Six-state clock model on the rectangular lattice, with J₁, J₂ and J₄

The infinite rectangular lattice consists of the integer points (x, y), with metric R² = x² + 2y². Each site has an angle φ that is a multiple of 60°, and H = Σ 2J cos(φᵢ − φⱼ), counting each pair once, with couplings labelled by symmetry class.

class | R² | example | pairs per site
1 | 1 | (0,0) to (1,0) | 1
2 | 2 | (0,0) to (0,1) | 1
4 | 4 | (0,0) to (2,0) | 1

Bound the ground-state energy per site, E₀, for (J₁, J₂, J₄) = (−3, 3, 2), (2, 1, 1) and (3, −3, 2).

With spatial averages C = ⟨2cos(φᵢ − φⱼ)⟩, the energy per site is E = J₁C₁ + J₂C₂ + J₄C₄. An inequality that holds in every state of a small cluster can be averaged over all the cluster's symmetry images. That makes it a linear constraint on these moments in any configuration, periodic or not. Below, a, b, c, … are the values on a cluster's sites, in order, and brackets give the classes of their pairs. Each step adds a constraint that the last optimum violates, and minimizes E again. The steps were picked from a wider search, with the final certificate known.

For (−3, 3, 2), E = −3C₁ + 3C₂ + 2C₄. Term by term, E ≥ −16 at the moments (C₁, C₂, C₄) = (2, −2, −2).
On the straight row a (0,0), b (1,0), c (2,0) [ab, bc in class 1; ac in 4], with [ab] for 2cos(a − b), −[ab] + 2[ac] − [bc] ≥ −4 in all 6³ states, so L₁ = 2 − C₁ + C₄ ≥ 0. It was −2 at the last optimum; now linear programming gives E ≥ −12 at (2, −2, 0).
On the sites of L₁, −3[ab] + 2[ac] − 3[bc] ≥ −8 in all 6³ states, so L₂ = 4 − 3C₁ + C₄ ≥ 0. It was −2; now E ≥ −11 at (1, −2, −1).
The certificate is E + 11 = (3/2)L₁ + (1/2)L₂ + 3(2 + C₂), in which no term is negative. From above, a search of periodic cells suggests φ = 300° where x + 3y ≡ 0 mod 6; φ = 240° for 5; φ = 180° for 4; φ = 120° for 3; φ = 60° for 2; otherwise φ = 0° (6-site cell). Per cell 2cos(φᵢ − φⱼ) sums to 6 over 6, −12 over 6 and −6 over 6 pairs, which matches the optimum, so E₀ = −11.
Relative to the ordering energy (a uniformly random configuration’s energy minus this one’s), 11, the gap went 45%, 9.1%, 0, and dropping one constraint reopens it to 9.1% (L₁) or 9.1% (L₂). The simpler choice of φ = 180° where x + 2y ≡ 0, 1 mod 4; otherwise φ = 0° (4-site cell) has moments (0, −2, −2), so the certificate's nonzero term is L₂ = 2, and it lies (1/2)·2 = 1 above the lower bound.

For (2, 1, 1), E = 2C₁ + C₂ + C₄. With L₁ and L₂, E ≥ −8 at (−2, −2, −2).
On the sites of L₁, 3[ab] + 2[ac] + 3[bc] ≥ −8 in all 6³ states, so L₃ = 4 + 3C₁ + C₄ ≥ 0. It was −4; now E ≥ −16/3 at (−2/3, −2, −2).
On the sites of L₁, [ab] + 2[ac] + [bc] ≥ −4 in all 6³ states, so L₄ = 2 + C₁ + C₄ ≥ 0. It was −2/3; now E ≥ −5 at (−1, −2, −1).
The certificate is E + 5 = (1/2)L₃ + (1/2)L₄ + (2 + C₂). Take φ = 300° where 2x + 3y ≡ 0 mod 6; φ = 240° for 1; φ = 180° for 2; φ = 120° for 3; φ = 60° for 4; otherwise φ = 0° (6-site cell). Per cell 2cos(φᵢ − φⱼ) sums to −6 over 6, −12 over 6 and −6 over 6 pairs, which matches the optimum, so E₀ = −5.
Relative to the ordering energy, 5, the gap went 60%, 6.7%, 0, and dropping one constraint reopens it to 20% (L₃) or 6.7% (L₄). For general couplings the multipliers are (J₁ − J₄)/2 on L₃, (3J₄ − J₁)/2 on L₄ and J₂ on (2 + C₂). Varying J₂ alone, the proof holds for J₂ ≥ 0. Below 0 the structure is beaten by φ = 240° where x ≡ 0 mod 3; φ = 120° for 1; otherwise φ = 0° (3-site cell), with moments (−1, 2, −1).

For (3, −3, 2), E = 3C₁ − 3C₂ + 2C₄. With L₁ to L₄, E ≥ −11 at (−1, 2, −1).
The certificate is E + 11 = (1/2)L₃ + (3/2)L₄ + 3(2 − C₂). Take φ = 240° where x ≡ 0 mod 3; φ = 120° for 1; otherwise φ = 0° (3-site cell). Per cell 2cos(φᵢ − φⱼ) sums to −3 over 3, 6 over 3 and −3 over 3 pairs, which matches the optimum, so E₀ = −11.
Relative to the ordering energy, 11, dropping one constraint reopens the gap to 9.1% (L₃) or 9.1% (L₄). As C₄ = −1 − (1/2)L₃ + (3/2)L₄, any configuration within ε of E₀ has −1 − ε ≤ C₄ ≤ −1 + ε.

The searches whose results were kept took 0.1 s.